An SU(N) antiferromagnet on a graph of nine sites and eleven bonds

Each site has one of N colours A, B, …, and Pᵢⱼ swaps two sites. Enclose the lowest eigenvalue E₀ of
  (a) H = 2P₁₂ + P₂₃ + P₂₄ + 3P₂₅ + P₃₆ + P₄₆ + 2P₅₇ + P₅₈ + 3P₆₈ + 2P₆₉ + 2P₇₈, with N = 4
  (b) H = P₁₂ + 4P₂₃ + P₂₄ + P₂₅ + 4P₃₆ + 4P₄₆ + P₅₇ + P₅₈ + P₆₈ + P₆₉ + P₇₈, with N = 4
  (c) H = 4P₁₂ + P₂₃ + P₂₄ + P₂₅ + P₃₆ + P₄₆ + P₅₇ + P₅₈ + P₆₈ + 4P₆₉ + P₇₈, with N = 3
  (d) H = 4P₁₂ + 4P₂₃ + 4P₂₄ + 4P₂₅ + 4P₃₆ + 4P₄₆ + 4P₅₇ + P₅₈ + 4P₆₈ + 4P₆₉ + 4P₇₈, with N = 3

Bounds are rounded outwards (lower ones down, upper ones up). Percentages come from the rounded numbers as printed.

(a) Each swap is ±1, so E₀ ≥ −19. A group of sites is classified by Young diagrams of at most N rows, written by their row lengths. The sum of the swaps of a new site with the group equals the content of the new box, its column minus its row (Jucys and Murphy). Too few colours forbid the lowest contents. Split H into the left sides of
  P₁₂ + P₂₃ + P₂₄ + P₂₅ ≥ −3: site 2's box has content at least 1 − N = −3
  P₃₆ + P₄₆ + P₆₈ + P₆₉ ≥ −3: site 6's box has content at least −3
  P₁₂ + 2P₂₅ + 2P₅₇ + P₅₈ + 2P₆₈ + P₆₉ + 2P₇₈ ≥ −11
The shared terms add up: 1 + 1 = 2 for P₁₂, P₆₉; 2 + 1 = 3 for P₂₅, P₆₈. So E₀ ≥ −17.

For an upper bound, take the antisymmetric states of colours ABCD on sites 1, 2, 4 and 5; B on site 3; ABCD on sites 6, 7, 8 and 9. A swap is −1 within a group, and between groups its mean is the chance that the two colours agree. So ⟨H⟩ = 2·(−1) + 1/4 − 1 + 3·(−1) + 1/4 + 1/4 + 2·(1/4) + 1/4 + 3·(−1) + 2·(−1) + 2·(−1) = −23/2 = −11.5.

Hence −17 ≤ E₀ ≤ −11.5, a gap of 34% of the trial energy's depth below the spectrum's mean (at 19/4).

(b) Each swap is ±1, so E₀ ≥ −20. Split H into the left sides of
  P₁₂ + P₂₃ + P₂₄ + P₂₅ ≥ −3: site 2's box has content at least −3
  P₃₆ + P₄₆ + P₆₈ + P₆₉ ≥ −3: site 6's box has content at least −3
  3P₂₃ + 3P₃₆ + 3P₄₆ + P₅₇ + P₅₈ + P₇₈ ≥ −12
Here 3 + 1 = 4 for P₂₃, P₃₆, P₄₆. So E₀ ≥ −18.

For an upper bound, take the antisymmetric states of colours A on site 1; ABCD on sites 2, 3, 4 and 6; ABD on sites 5, 7 and 8; C on site 9. So ⟨H⟩ = 1/4 + 4·(−1) − 1 + 1/4 + 4·(−1) + 4·(−1) − 1 − 1 + 1/4 + 1/4 − 1 = −15.

Hence −18 ≤ E₀ ≤ −15, a gap of 15% of the trial energy's depth below the spectrum's mean (at 5).

(c) Each swap is ±1, so E₀ ≥ −17. Split H into the left sides of
  P₁₂ + P₂₃ + P₂₄ ≥ −2: site 2's box has content at least −2
  P₂₅ + P₅₇ + P₅₈ ≥ −2: site 5's box has content at least −2
  P₃₆ + P₄₆ + P₆₈ + P₆₉ ≥ −2: site 6's box has content at least −2
  3P₁₂ + 3P₆₉ + P₇₈ ≥ −7
Here 3 + 1 = 4 for P₁₂, P₆₉. So E₀ ≥ −13.

For an upper bound, take the antisymmetric states of colours ABC on sites 1, 2 and 3; ABC on sites 4, 6 and 9; ABC on sites 5, 7 and 8. So ⟨H⟩ = 4·(−1) − 1 + 1/3 + 1/3 + 1/3 − 1 − 1 − 1 + 1/3 + 4·(−1) − 1 = −35/3 ≤ −11.6666.

Hence −13 ≤ E₀ ≤ −11.6666, a gap of 7.7% of the trial energy's depth below the spectrum's mean (at 17/3).

(d) Each swap is ±1, so E₀ ≥ −41. Split H into the left sides of
  P₁₂ + P₂₃ + P₂₄ ≥ −2: site 2's box has content at least −2
  3(P₁₂ + P₂₃ + P₂₄ + P₂₅) ≥ −6: site 2's box has content at least −2
  P₂₅ + P₅₇ + P₅₈ ≥ −2: site 5's box has content at least −2
  4(P₃₆ + P₄₆ + P₆₈ + P₆₉) ≥ −8: site 6's box has content at least −2
  3P₅₇ + 4P₇₈ ≥ −7
Here 3 + 1 = 4 for P₅₇, P₂₅; 1 + 3 = 4 for P₁₂, P₂₃, P₂₄. So E₀ ≥ −25.

For an upper bound, take the antisymmetric states of colours ABC on sites 1, 2 and 3; ABC on sites 4, 6 and 9; ABC on sites 5, 7 and 8. So ⟨H⟩ = 4·(−1) + 4·(−1) + 4·(1/3) + 4·(1/3) + 4·(1/3) + 4·(−1) + 4·(−1) − 1 + 4·(1/3) + 4·(−1) + 4·(−1) = −59/3 ≤ −19.6666.

Hence −25 ≤ E₀ ≤ −19.6666, a gap of 16% of the trial energy's depth below the spectrum's mean (at 41/3).